Counting the vibrational levels of ³¹P–¹³²Xe

Let ρ = r/(4.5 Å) > 0 be the scaled separation in ³¹P–¹³²Xe, and u = 1/ρ. Without rotation, in cm⁻¹,

H = −B d²/dρ² + V, B = 0.03319, V = −65u⁶ − 352u⁸ + 288u¹⁰.

B belongs to the reduced mass 25.08 daltons. V was fitted to counterpoise-corrected CCSD(T) energies in a diffuse triple-zeta basis from 3.7 to 9.2 Å (rms error 3% of the depth), so its coefficients are not the true long-range constants. The rounded numbers define H, whose continuum starts at 0.

Bound the number N of negative eigenvalues, and the scattering length of this model. All claims are about this model, not about experiment.

Bounds on the scattering length, and figures marked "at least" or "at most", are rounded outwards (lower ones down, upper ones up).

The substitution ψ(ρ) = ρφ(u) turns ⟨H⟩/B into ∫(φ′² + qφ²)du, where bound states have φ(0) = 0, and

q = V/(Bu⁴) ≈ −1958u² − 10610u⁴ + 8677u⁶.

The long tail is now a finite well, since q ≥ 0 beyond u ≈ 1.17693. Bargmann's bound is the integral of u|q| over that well, about 939.39 + 4697.68 − 3992.96 = 1644.11, so N ≤ 1644.

The curve Au¹⁰ − Cu⁶ is solvable at zero energy, by u·exp(−√(A/B)u⁴/4) times Laguerre polynomials, and gains a level each time C/√(AB) passes 5, 13, 21, …. It lies under V for A = 120 and C = 249.4, as 184.4 − 352u² + 168u⁴ ≥ 0. Then C/√(AB) = 124.97, so N ≤ 15.

By Sturm's oscillation theorem, N is the number of nodes of the solution of φ″ = qφ that decays into the repulsive wall; it need not vanish at u = 0. Enclose q between staircases and integrate from a point beyond which q ≥ 0. The higher staircase, started with φ = 0, raises H and can only lose nodes. The lower one, started with φ′ = 0, can only gain them. On 5 steps of 0.24, with the phase 0.24√(−q) of each step in units of π:

u | q at most | phase | nodes so far | q at least | phase | nodes so far
1.2 to 0.96 | 1100 | – | 0 | −4030 | 4.85 | 5
0.96 to 0.72 | −2650 | 3.93 | 4 | −4030 | 4.85 | 10
0.72 to 0.48 | −900 | 2.29 | 6 | −2660 | 3.94 | 14
0.48 to 0.24 | −140 | 0.90 | 7 | −910 | 2.30 | 16
0.24 to 0 | 0 | – | 7 | −150 | 0.94 | 17

These staircases give 7 ≤ N ≤ 17. Once the two counts agree, no level crosses zero between the staircases, and the scattering length −4.5φ′(0)/φ(0) Å lies between theirs. Starting from u = 1.3:

steps | N | scattering length (Å) | time
16 | 12 to 15 | no bound | 20 ms
64 | 13 | [−65, 43] | 80 ms
256 | 13 | [7.9, 17.5] | 10 ms
1024 | 13 | [11.8, 14.1] | 60 ms
4096 | 13 | [12.68, 13.26] | 200 ms
16384 | 13 | [12.90, 13.05] | 900 ms

So ³¹P–¹³²Xe has exactly 13 vibrational levels in this model. Bargmann's integral is 126 times that, and the solvable curve has 2 too many. The semiclassical count, the integer part of ∫√(−q)du/π + 3/8 = 13.545, is right. Gribakin and Flambaum's estimate of the length is 14.3089(1 − tan 13.0452667π) = 12.260 Å, which is too low by at least 0.63 Å. Some other isotopes, with 16384 steps:

pair | B | semiclassical | N | scattering length (Å)
³¹P–¹²⁹Xe | 0.03334 | 13.52 | 13 | [14.19, 14.34]
³¹P–¹³¹Xe | 0.03323 | 13.54 | 13 | [13.25, 13.39]

Gaps and ratios use the printed bounds unless stated. Intermediate decimals and uncertified values are each rounded from full precision.